Low levels of a power-law potential, bounded by tangent power laws

In the continuum in three dimensions, H = −∇² + V(r) (ħ = 1, mass ½), with V(r) = r^(2/3). A level (n,ℓ) has n radial nodes and angular momentum ℓ. Bound (0,0), (0,1), (1,0), (0,2), (1,1), (0,3), (1,2), (0,4) and (3,0), with errors relative to each level's kinetic energy.

Bounds are rounded outwards (lower ones down, upper ones up). Errors and gaps come from the printed numbers.

Here V′ = 2/(3r^(1/3)) is positive, and V″ = −2/(9r^(4/3)). If V is a convex function of h(r), each tangent c + a h lies below V and bounds every level from below, by min–max. Concavity gives upper bounds. Any contact radius t is valid. The tables round the best t, and give the tangent's a and c, the level in the potential a h, and the bound that results. Errors are measured from the middle of the node count's intervals, in the last table.

For h = −1/r, rV″ + 2V′ = 10/(9r^(1/3)) is positive, so V is convex in h. Then a = 2t^(5/3)/3 and c = 5t^(2/3)/3. The Coulomb levels give E ≥ c − 0.25a²/N², with N = n + ℓ + 1. This is best where t³V′ = 2t^(8/3)/3 equals 2N².
level | N | t | a | c | level of a h | lower | error
(0,0) | 1 | 1.51 | 1.325 | 2.1936 | −0.4389 | 1.754 | 53%
(0,1) | 2 | 2.5 | 3.070 | 3.0700 | −0.5891 | 2.480 | 29%
(1,0) | 2 | 2.5 | 3.070 | 3.0700 | −0.5891 | 2.480 | 76%
(0,2) | 3 | 3.4 | 5.125 | 3.7685 | −0.7296 | 3.038 | 20%
(1,1) | 3 | 3.4 | 5.125 | 3.7685 | −0.7296 | 3.038 | 54%
(0,3) | 4 | 4.3 | 7.580 | 4.4072 | −0.8978 | 3.509 | 15%
(1,2) | 4 | 4.3 | 7.580 | 4.4072 | −0.8978 | 3.509 | 42%
(0,4) | 5 | 5 | 9.747 | 4.873 | −0.950 | 3.92 | 13%
(3,0) | 4 | 4.3 | 7.580 | 4.407 | −0.898 | 3.50 | 87%

For h = r², rV″ − V′ = −8/(9r^(1/3)) is negative, so V is concave in h. Then a = 1/(3t^(4/3)) and c = 2t^(2/3)/3. The oscillator gives E ≤ c + M√a, with M = 4n + 2ℓ + 3. This is best where t³V′ = 2t^(8/3)/3 equals 0.5M².
level | M | t | a | c | level of a h | upper | error
(0,0) | 3 | 2 | 0.13228 | 1.0583 | 1.0911 | 2.150 | 25%
(0,1) | 5 | 3 | 0.077040 | 1.3867 | 1.3878 | 2.775 | 15%
(1,0) | 7 | 3.9 | 0.054299 | 1.6518 | 1.6312 | 3.283 | 29%
(0,2) | 7 | 3.9 | 0.054299 | 1.6518 | 1.6312 | 3.283 | 11%
(1,1) | 9 | 4.7 | 0.042340 | 1.8706 | 1.8519 | 3.723 | 24%
(0,3) | 9 | 4.7 | 0.042340 | 1.8706 | 1.8519 | 3.723 | 8.3%
(1,2) | 11 | 5.4 | 0.035185 | 2.0520 | 2.0633 | 4.116 | 20%
(0,4) | 11 | 5.4 | 0.035185 | 2.0520 | 2.0633 | 4.116 | 6.8%
(3,0) | 15 | 6.8 | 0.02587 | 2.393 | 2.413 | 4.81 | 30%

For h = √r, rV″ + V′/2 = 1/(9r^(1/3)) is positive, so V is convex in h. Then a = 4t^(1/6)/3 and c = −t^(2/3)/3. By scaling, E ≥ c + ε a^(4/5), where ε is a node-count bound for −∇² + √r.
level | ε | t | a | c | level of a h | lower | error
(0,0) | 1.8333 | 1.84 | 1.4760 | −0.5005 | 2.5032 | 2.002 | 4.0%
(0,1) | 2.3004 | 2.8 | 1.58294 | −0.6622 | 3.3218 | 2.659 | 2.3%
(1,0) | 2.5506 | 3.4 | 1.63500301 | −0.7536991 | 3.7796989 | 3.025 | 5.0%
(0,2) | 2.6575 | 3.7 | 1.65821 | −0.7974 | 3.9828 | 3.185 | 1.6%
(1,1) | 2.8543 | 4.2 | 1.6936 | −0.8677 | 4.3506 | 3.482 | 3.9%
(0,3) | 2.9544 | 4.5 | 1.7132 | −0.9086 | 4.5448 | 3.636 | 1.2%
(1,2) | 3.1203 | 5 | 1.74355 | −0.9747 | 4.8679 | 3.893 | 3.1%
(0,4) | 3.2123 | 5.3 | 1.76056 | −1.01328 | 5.05053 | 4.0372 | 0.99%
(3,0) | 3.4521 | 6 | 1.79734 | −1.1006 | 5.5181 | 4.417 | 5.2%

For h = r, V″ = −2/(9r^(4/3)) is negative, so V is concave in h. Then a = 2/(3t^(1/3)) and c = t^(2/3)/3. By scaling, E ≤ c + ε a^(2/3), where ε is a node-count bound for −∇² + r.
level | ε | t | a | c | level of a h | upper | error
(0,0) | 2.3382 | 1.92 | 0.53638 | 0.5149 | 1.5436 | 2.059 | 7.2%
(0,1) | 3.3613 | 2.9 | 0.46749 | 0.6779 | 2.0247 | 2.703 | 4.2%
(1,0) | 4.088 | 3.6 | 0.43499 | 0.7830 | 2.3469 | 3.130 | 8.7%
(0,2) | 4.2482 | 3.8 | 0.427216 | 0.8117 | 2.4097 | 3.222 | 3.0%
(1,1) | 4.8845 | 4.4 | 0.40684 | 0.8950 | 2.6819 | 3.577 | 6.9%
(0,3) | 5.051 | 4.6 | 0.40086 | 0.9220 | 2.7460 | 3.668 | 2.3%
(1,2) | 5.6298 | 5.2 | 0.384805 | 1.0005 | 2.9784 | 3.979 | 5.7%
(0,4) | 5.7945 | 5.3 | 0.38237 | 1.0133 | 3.0526 | 4.066 | 1.9%
(3,0) | 6.7868 | 6.4 | 0.3591 | 1.149 | 3.429 | 4.58 | 9.3%

A validated node count gives the true levels. They are shown with the gap between the best bounds above and the uncertified kinetic energy and mean radius:
level | E between | envelope gap | ⟨T⟩ | ⟨r⟩
(0,0) | 2.0223 and 2.0224 | 11% | 0.506 | 1.94
(0,1) | 2.6746 and 2.6747 | 6.6% | 0.669 | 2.90
(1,0) | 3.0632 and 3.0633 | 14% | 0.766 | 3.63
(0,2) | 3.1979 and 3.1980 | 4.6% | 0.799 | 3.77
(1,1) | 3.5162 and 3.5163 | 11% | 0.879 | 4.43
(0,3) | 3.6472 and 3.6473 | 3.5% | 0.912 | 4.58
(1,2) | 3.9233 and 3.9234 | 8.8% | 0.981 | 5.19
(0,4) | 4.04716 and 4.04717 | 2.9% | 1.01 | 5.34
(3,0) | 4.4754 and 4.4755 | 15% | 1.12 | 6.42

Of the eight steps between these levels in order of energy, the envelopes prove all. Convexity in −1/r itself (Baumgartner–Grosse–Martin) puts (1,0) above (0,1), (1,1) above (0,2) and (1,2) above (0,3), in fact by 0.39, 0.32 and 0.28. Concavity in r² puts (1,0) below (0,2), (1,1) below (0,3) and (1,2) below (0,4), in fact by 0.13, 0.13 and 0.12.